4 to 20 fermions held together by a Gaussian well

N identical fermions move in the three-dimensional continuum at zero total momentum, with H = Σpᵢ²/2m + Σv(rᵢⱼ) over all pairs and v(r) = −20 exp(−r²). Units are ħ = m = 1. All have the same spin. Bound the bottom E of the spectrum for N = 4, 5, 8 and 20.

Bounds are rounded outwards (lower ones down, upper ones up), with each boson energy in the summary rounded up. Gaps come from the printed numbers.

Pairs. At zero total momentum H is the sum over pairs of ap² + v with a = 2/N (Hall–Post), so an even pair is above that operator's lowest even level, and an odd pair above its lowest odd one (0 if there is none). Here every pair is odd.
Stars. H is also half the sum, over each choice of a central particle, of the others moving independently around it in ap² + v with a = 1/(N − 1) (Lévy-Leblond). They must fill its levels by Pauli's rule. Let Fₙ be the sum of the lowest n states; labels such as 1p count the levels within a partial wave. A spin state with n particles then contributes [(N − n)Fₙ + nFₙ₋₁]/2.
Upper bounds come from determinants of oscillator orbitals, the lowest being exp(−r²/2s), filled in the order x, y, z, xx, xy, xz, yy, …. With Q quanta, their internal kinetic energy is (Q + (3/2)(N − 1))/2s, and their potential energy is a sum of Talmi integrals Iₖ, the means of v in the densities r²ᵏ exp(−r²/2s). As v is concave in r², any tangent α + λr² lies above it, and that solvable problem bounds E from the same side (envelope theory).

N = 4. At a = 1/2 the even and odd levels are at least −11.49 and −6.55. So E ≥ 6 × (−6.55) ≥ −39.30. At a = 1/3 the lowest states are at or above −12.90 (1s) and −8.64 (1p ×3), so E ≥ 2 F₃ = 2 × (−30.18) ≥ −60.36. The determinant has Q = 3 and ⟨H⟩ = 3.75/s + 6I₁. At s = 0.113, I₀, I₁, … ≈ −14.733, −12.017, so ⟨H⟩ ≈ 33.19 − 72.10 and E ≤ −38.91. The tangent at r = 0.714 has α ≈ −18.136 and λ ≈ 12.012, so E ≤ 6α + 7.5√(8λ) ≤ −35.29.

N = 5. At a = 2/5 the even and odd levels are at least −12.29 and −7.73. So E ≥ 10 × (−7.73) ≥ −77.3. At a = 1/4 the lowest states are at or above −13.78 (1s) and −9.97 (1p ×3), so E ≥ 2.5 F₄ = 2.5 × (−43.69) ≥ −109.3. The determinant has Q = 5 and ⟨H⟩ = 5.5/s + (81/8)I₁ − (11/4)I₂ + (21/8)I₃. At s = 0.102, I₀, I₁, … ≈ −15.139, −12.574, −10.443, −8.6738, so ⟨H⟩ ≈ 53.92 − 121.36 and E ≤ −67.4. The tangent at r = 0.706 has α ≈ −18.21 and λ ≈ 12.15, so E ≤ 10α + 11√(10λ) ≤ −60.8.

N = 8. At a = 1/4 the even and odd levels are at least −13.78 and −9.97. So E ≥ 28 × (−9.97) ≥ −279.2. At a = 1/7 the lowest states are at or above −15.21 (1s), −12.20 (1p ×3), −9.58 (2s) and −9.36 (1d ×5), so E ≥ 4 F₇ = 4 × (−80.11) ≥ −320.5. The determinant has Q = 11 and ⟨H⟩ = 10.75/s + (105/4)I₁ − (25/2)I₂ + (57/4)I₃. At s = 0.0763, I₀, I₁, … ≈ −16.16, −14.02, −12.17, −10.56, so ⟨H⟩ ≈ 140.9 − 366.4 and E ≤ −225.5. The tangent at r = 0.652 has α ≈ −18.63 and λ ≈ 13.07, so E ≤ 28α + 21.5√(16λ) ≤ −210.7.

N = 20. At a = 1/10 the even and odd levels are at least −15.95 and −13.38. So E ≥ 190 × (−13.38) ≥ −2543. At a = 1/19 the lowest states are at or above −17.03 (1s), −15.11 (1p ×3), −13.33 (2s), −13.25 (1d ×5), −11.59 (2p ×3) and −11.45 (1f ×7), so E ≥ 10 F₁₉ = 10 × (−245.41) ≥ −2455. The determinant has Q = 45 and ⟨H⟩ = 36.75/s + (5145/32)I₁ − (1455/8)I₂ + (4795/16)I₃ − (1575/8)I₄ + (3465/32)I₅. At s = 0.0449, I₀, I₁, … ≈ −17.580, −16.131, −14.802, −13.582, −12.463, −11.436, so ⟨H⟩ ≈ 818.5 − 2756.5 and E ≤ −1938. The tangent at r = 0.567 has α ≈ −19.16 and λ ≈ 14.50, so E ≤ 190α + 73.5√(40λ) ≤ −1870.

Summary. The first bound puts every pair in the even level. The gap is between the best lower bound and the upper one, relative to the size of the lower bound.
N | no Pauli rule | parity | stars | upper bound | gap
4 | −68.94 | −39.30 | −60.36 | −38.91 | 0.99% (parity)
5 | −122.9 | −77.3 | −109.3 | −67.4 | 13% (parity)
8 | −385.9 | −279.2 | −320.5 | −225.5 | 19% (parity)
20 | −3031 | −2543 | −2455 | −1938 | 21% (stars)
Subtracting the energy of a Gaussian state of as many bosons proves that antisymmetry costs at least −39.30 + 68.78 = 29.48 for N = 4, −77.3 + 122.7 = 45.4 for N = 5, −279.2 + 385.4 = 106.2 for N = 8 and −2455 + 3029 = 574 for N = 20.